Using the spin of an open shell in a 2-RDM bound: 5 electrons in 6 orbitals of CrH₂⁺ with its Cr–H3 bond stretched to 2.75 Å

CrH₂⁺, bent to 120°, with its Cr–H3 bond stretched from 1.65 to 2.75 Å. Bond lengths in Å: Cr–H2 1.65. We keep 5 electrons in 6 atom-centred combinations of ROHF/def2-SVP orbitals of the doublet, and freeze the other 20. They are 1 = sd(Cr→H2), 2 = s(H2), 3 = sd(Cr→H3), 4 = s(H3), 5 = d(Cr), 6 = d′(Cr).

H = Σ h_pq E_pq + ½ Σ (pq|rs)(E_pq E_rs − δ_qr E_ps), where E_pq = a_p†a_q + b_p†b_q, and a and b annihilate up and down electrons. Our bounds are for this finite model, defined by these rounded integrals, with h_pq = h_qp, (pq|rs) = (qp|rs) = (rs|pq) and all others zero. Repulsion integrals under 5 were replaced by their mean field. All energies are in millihartree.
h11 = −2160, h22 = −1855, h33 = −1911, h44 = −1409, h55 = −2464, h66 = −2280, h12 = −146, h13 = 385, h14 = −36, h15 = 1, h16 = 133, h23 = −61, h24 = 17, h25 = 4, h26 = −22, h34 = −49, h35 = 31, h36 = 179, h45 = −1, h46 = −31, h56 = −20
(11|11) = 545, (11|22) = 321, (11|33) = 425, (11|44) = 193, (11|55) = 612, (11|66) = 564, (22|22) = 691, (22|33) = 262, (22|44) = 144, (22|55) = 313, (22|66) = 306, (33|33) = 386, (33|44) = 217, (33|55) = 494, (33|66) = 462, (44|44) = 624, (44|55) = 196, (44|66) = 196, (55|55) = 824, (55|66) = 684, (66|66) = 677
(12|12) = 14, (13|13) = 70, (15|15) = 21, (16|16) = 27, (34|34) = 7, (35|35) = 14, (36|36) = 28, (56|56) = 31
(11|12) = −10, (11|13) = −136, (11|16) = −53, (11|23) = 13, (11|26) = 9, (11|35) = −12, (11|36) = −54, (11|46) = 13, (11|56) = 10, (22|12) = 31, (22|13) = −38, (22|16) = −16, (22|24) = 7, (22|34) = −5, (22|35) = −5, (22|36) = −15, (22|46) = 5, (22|56) = 8, (33|12) = −9, (33|13) = −87, (33|15) = −5, (33|16) = −29, (33|23) = 9, (33|26) = 6, (33|36) = −46, (33|46) = 8, (44|12) = −7, (44|14) = 5, (44|16) = −5, (44|23) = −5, (44|34) = −5, (44|36) = −10, (55|12) = −18, (55|13) = −175, (55|16) = −56, (55|23) = 19, (55|26) = 14, (55|34) = −6, (55|35) = −11, (55|36) = −81, (55|46) = 18, (66|12) = −14, (66|13) = −145, (66|15) = −10, (66|16) = −64, (66|23) = 16, (66|26) = 12, (66|35) = −6, (66|36) = −76, (66|46) = 17
(12|13) = 5, (13|16) = 20, (13|23) = −8, (13|35) = 5, (13|36) = 25, (13|46) = −6, (13|56) = −6, (15|35) = −8, (15|36) = 7, (15|56) = −6

How cheaply can we narrow the window on the energy E of the lowest doublet, and how much comes from its spin alone? The variational 2-RDM (two-electron reduced density matrix) lower bound, or bootstrap, is a semidefinite program. Its unknowns are the one- and two-body moments (expectation values), and it minimizes ⟨H⟩ under conditions that the true state meets. The moments that it finds, the minimizer, need not be those of any state. They can be taken real, and averaged over spin rotations. For an open shell, averaging over rotations makes the program smaller but the bound weaker. We start with the sum rules ⟨N⟩ = 5, ⟨E_pq N⟩ = 5⟨E_pq⟩ and ⟨S²⟩ = ¾, and with ⟨O†O⟩ ≥ 0 for every O that removes two electrons (the P condition), adds two (Q) or moves one (G). Our plan from the start is to take the state with Sz = S in place of the average over rotations. In the first step we compare that with some cheap conditions, and then we set a target for the gap. At each later step we try further conditions, going on to larger ones, up to a limit, if none gains much. We shortlist them by their results, and from that list keep the cheapest that meets the target, or else the cheapest that gains at least half as much as the best.

For orbital 1, say, α1 = a1†a1, β1 = b1†b1, α1′ = 1 − α1, n1 = E11, q1 = n1 − 1, S1 is its spin, and s1 and d1 project on single and double occupation. A configuration lists the number of electrons in each orbital. The upper bound comes from a trial state, here the lowest doublet eigenvector, at −6964.26. Its main configurations, with their weights rounded down, are 111110 44.5%, 021110 13.7%, 110111 11.7%, 201110 7.1%, 020111 6.3%, 120110 3.6%. Numbers are computed in floating point unless they are called proved. Proved bounds are rounded outwards. Unproved energies and gains can be off by 1 in their last digit, as we round them so that they add up. Working uses the printed numbers, an expectation value given without working uses the unrounded moments, and a 0 may be a small number rounded.

Step 1. P, Q and G give −6980.48, which leaves a gap of 16.22. We show a few of the moments, rounded, in units of 10⁻³. We mostly pick ones that differ a lot from the trial state's, or that a test below depends on.
moment | meaning | trial state | minimizer
q5 | excess electrons in d(Cr) | −11 | 42
s5 | d(Cr) singly occupied | 989 | 928
q5n6 | excess electrons in d(Cr) times electrons in d′(Cr) | −9 | −57
S2·S5 | spin correlation of s(H2) and d(Cr) | −65 | −105
E43 | an electron from sd(Cr→H3) to s(H3) | 412 | 420
E61 | an electron from sd(Cr→H2) to d′(Cr) | 59 | −19
E43q5 | an electron from sd(Cr→H3) to s(H3), times excess electrons in d(Cr) | −3 | 146
Against the trial state, the minimizer changes the terms of H that move no electrons by −14.3. Among the others, it saves most on moving an electron from sd(Cr→H2) to d′(Cr) (−6.0), then an electron from sd(Cr→H3) to s(H3) (−3.0).

In this step we search separately for inequalities that involve the total spin, and reserve up to two numbered tests for them, even if other kinds of test promise more. To find the other numbered tests, we scan thousands of simple inequalities and equations at the minimizer, and pick a few that it breaks, favouring short ones with a large estimated gain. For contrast, we sometimes add one that it meets.

(1) Let T = S1 + S2, the spin of sd(Cr→H2) and s(H2), and R = S − T. They must couple to spin ½, so T·S = ½(S² + T² − R²) is 0 if T² = 0, and otherwise has these ranges: T² = ¾, −¼ to ¾; T² = 2, −½ to 1. So T² + 3 T·S ≥ 0.
⟨T²⟩ = ⟨¾ s1 + ¾ s2 + 2 S1·S2⟩ = ¾(684) + ¾(695) + 2(−482) ≈ 70
⟨T·R⟩ = ⟨S1·S3 + S1·S4 + S1·S5 + S1·S6 + S2·S3 + S2·S4 + S2·S5 + S2·S6⟩ = 68 + (−94) + 80 + 24 + (−109) + 61 + (−105) + (−13) = −88
With T·S = T² + T·R, ⟨T² + 3 T·S⟩ = ⟨4 T² + 3 T·R⟩ = 4(70) + 3(−88) = 16, so it holds. The trial state gives 226.

Erdahl's T2 condition is ⟨O†O + OO†⟩ ≥ 0 for any sum O of products of a creator followed by two annihilators. The three-body terms cancel.
(2) This tests the amplitude for moving an electron from sd(Cr→H3) to s(H3) with the T2 operators u = E35a5 and v = E45a5, writing (u,v) for ⟨u†v + vu†⟩.
(u,u) = ⟨½ − ½ s5 − ½ q3q5⟩ = 500 − ½(928) − ½(−12) = 42
(v,v) = ⟨½ − ½ s5 − ½ q4q5⟩ = 500 − ½(928) − ½(0) = 36
(u,v) = ⟨−½ E43q5⟩ = −½(146) = −73
For O = u + v, (O,O) = 42 + 36 + 2(−73) = −68, which is impossible. The trial state gives 11.7.

(3) X = q5 + n6, the electrons in d(Cr) and d′(Cr) less 1, takes integer values, so X² ≥ X.
⟨X⟩ = ⟨q5 + n6⟩ = 42 + 272 = 314
⟨X²⟩ = ⟨1 + n6 − s5 + 2 d6 + 2 q5n6⟩ = 1000 + 272 − 928 + 2(6) + 2(−57) = 242
⟨½X(X − 1)⟩ = ½(242) − ½(314) = −36, which is impossible. The trial state gives 2.3.

T1 is like T2, but for products of three annihilators. Braces limit O to some orbitals. Three sets in braces give the orbitals for each of O's three factors. Doublet or quartet limits O to that spin.
A condition's cost is its number of Lagrange multipliers: one for an equation or inequality, and r(r + 1)/2 for each spin block with r rows, which makes 2034 for P, Q and G. Its least eigenvalue is that of its matrix at the current minimizer, in the moments' units, with a row for each distinct product of operators. Its gain is the rise in the bound when we add it and solve again.
Instead of averaging over rotations, we can take the member |ψ⟩ of the multiplet with Sz = S. Its up and down moments are then separate unknowns, the sum rules say that N↑ − 3, N↓ − 2 and S₊ = Σ a_p†b_p annihilate it, and each block has one change in Sz instead of one spin.
To search for good orbitals for a type of condition, we estimate the gains of many choices, solve with up to three of the most promising, and list the best. Other candidates may just take the orbitals of a numbered test. In all we solve with 13 conditions, and list 8.
condition | cost | least eigenvalue | gain
(3) alone | 1 | – | 0.84
(2) for every choice of orbitals | 60 | – | 0.59
T2 on {1,2,3,4,5,6}†{5}{2,5} | 192 | −40 | 0.88
T1 on {1,3,4,5} | 220 | −48 | 2.52
T1 on {2,3,4,5} | 220 | −48 | 2.17
quartet T2 on {1,2,3,4} | 300 | −14 | 1.13
T2 on {3,4,5} | 423 | −38 | 0.50
P, Q and G for Sz = S | 5772 | – | 6.23
Taking Sz = S gains most in this table, but we put a low cap on the others' cost. Adding all of T1 instead would gain 9.87 at a cost of 2695. As planned, we take Sz = S from now on, and the gap falls to 9.99. We set a target of 0.7.

Step 2. The unit is now 10⁻⁴.
moment | meaning | trial state | minimizer
n6 | electrons in d′(Cr) | 2149 | 2971
q3q4 | excess electrons in sd(Cr→H3) times excess electrons in s(H3) | −620 | −749
α3 − β3 | spin density of sd(Cr→H3) | 3032 | 2515
α6 − β6 | spin density of d′(Cr) | 1248 | 1919
E61 | an electron from sd(Cr→H2) to d′(Cr) | 591 | 97

(4) This tests the amplitude for moving an electron from s(H2) to s(H3) with the T1 operators u = a3a4b4, v = a2a3b4 and w = a3b3a4.
(u,u) = ⟨α3α4β4 + α3′α4′β4′⟩ = ⟨1 − α3 − α4 − β4 + α3α4 + α3β4 + α4β4⟩ = 3
(v,v) = ⟨α2α3β4 + α2′α3′β4′⟩ = ⟨1 − α2 − α3 − β4 + α2α3 + α2β4 + α3β4⟩ = 2668
(w,w) = ⟨α3β3α4 + α3′β3′α4′⟩ = ⟨1 − α3 − β3 − α4 + α3β3 + α3α4 + β3α4⟩ = 1948
(u,v) = ⟨a4†a2 − a4†a2α3 − a4†a2β4⟩ = −402
(u,w) = ⟨b4†b3 − b4†b3α3 − b4†b3α4⟩ = 323
(v,w) = ⟨a4†b3†b4a2⟩ = 463
For O = 7u + v − w, (O,O) = 49(3) + 2668 + 1948 + 14(−402) − 14(323) − 2(463) = −6313, which is impossible. The trial state gives 1915.

(5) In a doublet, the spins of s(H2) and d(Cr) are correlated equally along every axis, since 3 S2z S5z − S2·S5 has spin 2, which can't couple ½ to ½.
⟨3 S2z S5z − S2·S5⟩ = ⟨½ α2α5 − ½ β2α5 − ½ α2β5 + a2†b5†b2a5 + ½ β2β5⟩ = ½(4387) − ½(5519) − ½(814) + 504 + ½(661) = −138.5, which is impossible.

We can ask that a few orbitals have a positive reduced density matrix, with only the electron numbers and spins that the other orbitals can complete. Its higher moments are new unknowns, shared with any other condition on those orbitals. Spin-resolved P, Q and G count only the part of O|ψ⟩ whose spin equals its Sz = M ≥ 0. With O′ = [S₊, O] and O″ = [S₊, O′], its squared norm is ⟨O†O⟩ − ⟨O′†O′⟩/(2M + 2) + ⟨O″†O″⟩/(2(2M + 2)(2M + 3)). The quadrupole sum rules say that all two-body operators of spin 2 have zero expectation in a doublet.
We solve with 23 conditions, and list 12. From a long list like this one we also drop some at random, but never the best of all.
condition | cost | least eigenvalue | gain
T1 on {2,3,4} | 92 | −139 | 0.68
T1 on {4}{3,4}{1,3,6} | 116 | −183 | 1.12
T2 on {1,2} | 116 | 97 | 0.00
quadrupole sum rules | 120 | – | 0.59
density matrix of {2,3,4} | 218 | – | 0.85
T2 on {1,2,3,4,6}†{5}{5,6} | 450 | −163 | 0.36
T1 on {1,3,4,6} | 620 | −209 | 1.57
spin-resolved Q | 786 | −234 | 0.19
spin-resolved P | 786 | −73 | 0.14
density matrices of {1,2,4}, {1,2,5}, {3,4,5} and {3,4,6} | 872 | – | 1.18
T1 on {1,4}{3,4}{1,2,3,6} | 926 | −247 | 2.30
spin-resolved G | 3294 | −237 | 0.96
We keep T1 on {1,3,4,6}, and the gap falls to 8.42.

Step 3.
moment | meaning | trial state | minimizer
s5 | d(Cr) singly occupied | 9890 | 9662
α4 − β4 | spin density of s(H3) | −2808 | −2514
α6 − β6 | spin density of d′(Cr) | 1248 | 1528
E61 | an electron from sd(Cr→H2) to d′(Cr) | 591 | 209
E21q5 | an electron from sd(Cr→H2) to s(H2), times excess electrons in d(Cr) | −73 | 379

(6) In a doublet, the spins of sd(Cr→H2) and s(H2) are correlated equally along every axis, since 3 S1z S2z − S1·S2 has spin 2, which can't couple ½ to ½.
⟨3 S1z S2z − S1·S2⟩ = ⟨½ α1α2 − ½ β1α2 − ½ α1β2 + a1†b2†b1a2 + ½ β1β2⟩ = ½(553) − ½(2895) − ½(3987) + 3092 + ½(110) = −17.5, which is impossible.

(7) This tests the amplitude for moving an electron from s(H2) to d′(Cr) with the T1 operators u = a2a5b5, v = a5b5a6 and w = a1a5b5.
(u,u) = ⟨α2α5β5 + α2′α5′β5′⟩ = ⟨1 − α2 − α5 − β5 + α2α5 + α2β5 + α5β5⟩ = 151
(v,v) = ⟨α5β5α6 + α5′β5′α6′⟩ = ⟨1 − α5 − β5 − α6 + α5β5 + α5α6 + β5α6⟩ = −32, which is already impossible
(w,w) = ⟨α1α5β5 + α1′α5′β5′⟩ = ⟨1 − α1 − α5 − β5 + α1α5 + α1β5 + α5β5⟩ = 166
(u,v) = ⟨−a6†a2 + a6†a2α5 + a6†a2β5⟩ = −113
(u,w) = ⟨−a2†a1 + a2†a1α5 + a2†a1β5⟩ = 202
(v,w) = ⟨−a6†a1 + a6†a1α5 + a6†a1β5⟩ = 11
For O = 2u + 2v − w, (O,O) = 4(151) + 4(−32) + 166 + 8(−113) − 4(202) − 4(11) = −1114, which is impossible. The trial state gives 228. Mixing in 1114/1342 ≈ 83% of the trial state would repair it, so alone it can close at most that much of the gap.

T2′ extends T2 by letting each of its two squares add its own single annihilators, on any of the same orbitals, to O. The Brillouin conditions are ⟨[H, E_pq]⟩ = 0, which holds in any eigenstate.
We solve with 21 conditions, and list 12.
condition | cost | least eigenvalue | gain
(7) alone | 1 | – | 0.21
(7) with any coefficients | 6 | −133 | 0.22
Brillouin conditions | 15 | – | 0.02
quadrupole sum rules | 120 | – | 0.36
T1 on {1,2,3,5} | 620 | −131 | 0.82
spin-resolved P | 786 | −82 | 0.16
spin-resolved Q | 786 | −119 | 0.11
T2 on {1,2,3}†{5}{1,2,3,5} | 1020 | −152 | 0.47
T1 on {1,2,5}{1,2,5}{2,3,5,6} | 1178 | −189 | 1.24
T1 on {1,2,3,4,5} | 2660 | −179 | 2.26
spin-resolved G | 3294 | −196 | 0.85
T2′ on {1,3,4,5}†{1,2,5}{1,2,5} | 3578 | −157 | 0.73
We keep T1 on {1,2,5}{1,2,5}{2,3,5,6}, and the gap falls to 7.18.

Step 4.
moment | meaning | trial state | minimizer
n6 | electrons in d′(Cr) | 2149 | 2502
α3 − β3 | spin density of sd(Cr→H3) | 3032 | 2659
α4 − β4 | spin density of s(H3) | −2808 | −2574
S4·S5 | spin correlation of s(H3) and d(Cr) | −3425 | −3114
E61 | an electron from sd(Cr→H2) to d′(Cr) | 591 | 262
Against the trial state, the minimizer changes the terms of H that move no electrons by −4.1. Among the others, it saves most on moving an electron from sd(Cr→H2) to d′(Cr) (−2.8), then an electron from sd(Cr→H2) to sd(Cr→H3) (−1.8), then an electron from sd(Cr→H3) to s(H3) (−1.4).

(8) In a doublet, the spins of s(H2) and s(H3) are correlated equally along every axis, since S2·S4 − 3 S2z S4z has spin 2, which can't couple ½ to ½.
⟨S2·S4 − 3 S2z S4z⟩ = ⟨−½ α2α4 + ½ β2α4 + ½ α2β4 − a2†b4†b2a4 − ½ β2β4⟩ = −½(2064) + ½(1967) + ½(3061) − (−407) − ½(4016) = −119, which is impossible.

We solve with 11 conditions, and list 8.
condition | cost | least eigenvalue | gain
T2 on {1,2} | 116 | 116 | 0.00
quadrupole sum rules | 120 | – | 0.35
spin-resolved P | 786 | −107 | 0.15
spin-resolved Q | 786 | −134 | 0.07
T2 on {1,2,3}†{4}{1,2,3,4} | 1020 | −63 | 0.11
T1 on {1,2,3,4}{1,2,3,4}{1,3,4,6} | 2272 | −125 | 2.13
T1 on {1,2,3,4,5} | 2660 | −132 | 1.34
spin-resolved G | 3294 | −169 | 0.61
We keep T1 on {1,2,3,4}{1,2,3,4}{1,3,4,6}, and the gap falls to 5.05.

Step 5.
moment | meaning | trial state | minimizer
n6 | electrons in d′(Cr) | 2149 | 2494
s5 | d(Cr) singly occupied | 9890 | 9732
α3 − β3 | spin density of sd(Cr→H3) | 3032 | 2801
α6 − β6 | spin density of d′(Cr) | 1248 | 1423
E61 | an electron from sd(Cr→H2) to d′(Cr) | 591 | 368

(9) In a doublet, the spins of sd(Cr→H2) and s(H3) are correlated equally along every axis, since 3 S1z S4z − S1·S4 has spin 2, which can't couple ½ to ½.
⟨3 S1z S4z − S1·S4⟩ = ⟨½ α1α4 − ½ β1α4 − ½ α1β4 + a1†b4†b1a4 + ½ β1β4⟩ = ½(1593) − ½(1646) − ½(3495) + 612 + ½(2145) = −89.5, which is impossible.

We solve with 12 conditions, and list 10.
condition | cost | least eigenvalue | gain
T2 on {1,2} | 116 | 123 | 0.00
quadrupole sum rules | 120 | – | 0.28
spin-resolved P | 786 | −86 | 0.11
spin-resolved Q | 786 | −73 | 0.03
T2 on {1,5}†{1,2,3,4}{1,2,3,4} | 2136 | −31 | 0.01
T1 on {1,2,3,4,5} | 2660 | −77 | 0.42
spin-resolved G | 3294 | −130 | 0.42
T2 on {1,2,5,6}†{1,2,4,5}{1,2,4,5} | 8432 | −66 | 0.08
T2 on {1,2,3,4} | 8432 | −29 | 0.15
all of T1 | 8610 | −104 | 1.69
We keep all of T1, and the gap falls to 3.36.

Step 6.
moment | meaning | trial state | minimizer
n6 | electrons in d′(Cr) | 2149 | 2527
α3 − β3 | spin density of sd(Cr→H3) | 3032 | 2783
α6 − β6 | spin density of d′(Cr) | 1248 | 1463
S4·S6 | spin correlation of s(H3) and d′(Cr) | −1137 | −1272
E61 | an electron from sd(Cr→H2) to d′(Cr) | 591 | 423

We solve with 11 conditions, and list 10.
condition | cost | least eigenvalue | gain
quadrupole sum rules | 120 | – | 0.27
density matrix of {1,2,3} | 218 | – | 0.08
spin-resolved P | 786 | −60 | 0.07
spin-resolved Q | 786 | −71 | 0.03
spin-resolved G | 3294 | −74 | 0.24
T2 on {1,2,4,6}†{1,2,4}{1,2,4,6} | 7740 | −5.5 | 0.00
T2 on {1,2,3,4,5,6}†{2,4}{1,2,3,4,5} | 20988 | −41 | 0.36
T2′ on {1,2,3,4,6} | 36960 | −89 | 1.68
T2 on {1,2,3,4,5,6}†{1,2,3,4}{1,2,3,4,5} | 45480 | −69 | 0.96
T2 on {1,2,3,4,5,6}†{1,2,3,4}{1,2,3,4,6} | 45480 | −50 | 0.81
We keep T2′ on {1,2,3,4,6}, and the gap falls to 1.68.

We stop here, at our limit of six steps.

The bound falls short of the target. All three spin-resolved conditions and the quadrupole sum rules, in place of our additions, would leave 8.32. Leaving out each addition in turn would lose 0.00, 0.00, 0.00, 0.95 and 1.68. For comparison, P, Q and G for Sz = S would leave 3.36 with all of T1 at a cost of 8610, or 0.79 with all of T2′ at a cost of 109632.

For the conditions that we kept, the Lagrange multipliers write H as a constant plus terms with nonnegative expectation values (a sum-of-squares certificate, too long to print). Rounding them and the trial state, checking in exact arithmetic and rounding the result outwards proves −6965.94 ≤ E ≤ −6964.25.
Evaluating the certificate in the trial state shows where the remaining gap is, rounded so as to add up: 0.15 in P, 0.04 in Q, 0.47 in G, 0.47 in all of T1 and 0.55 in T2′ on {1,2,3,4,6}. The other conditions have under 0.01 each.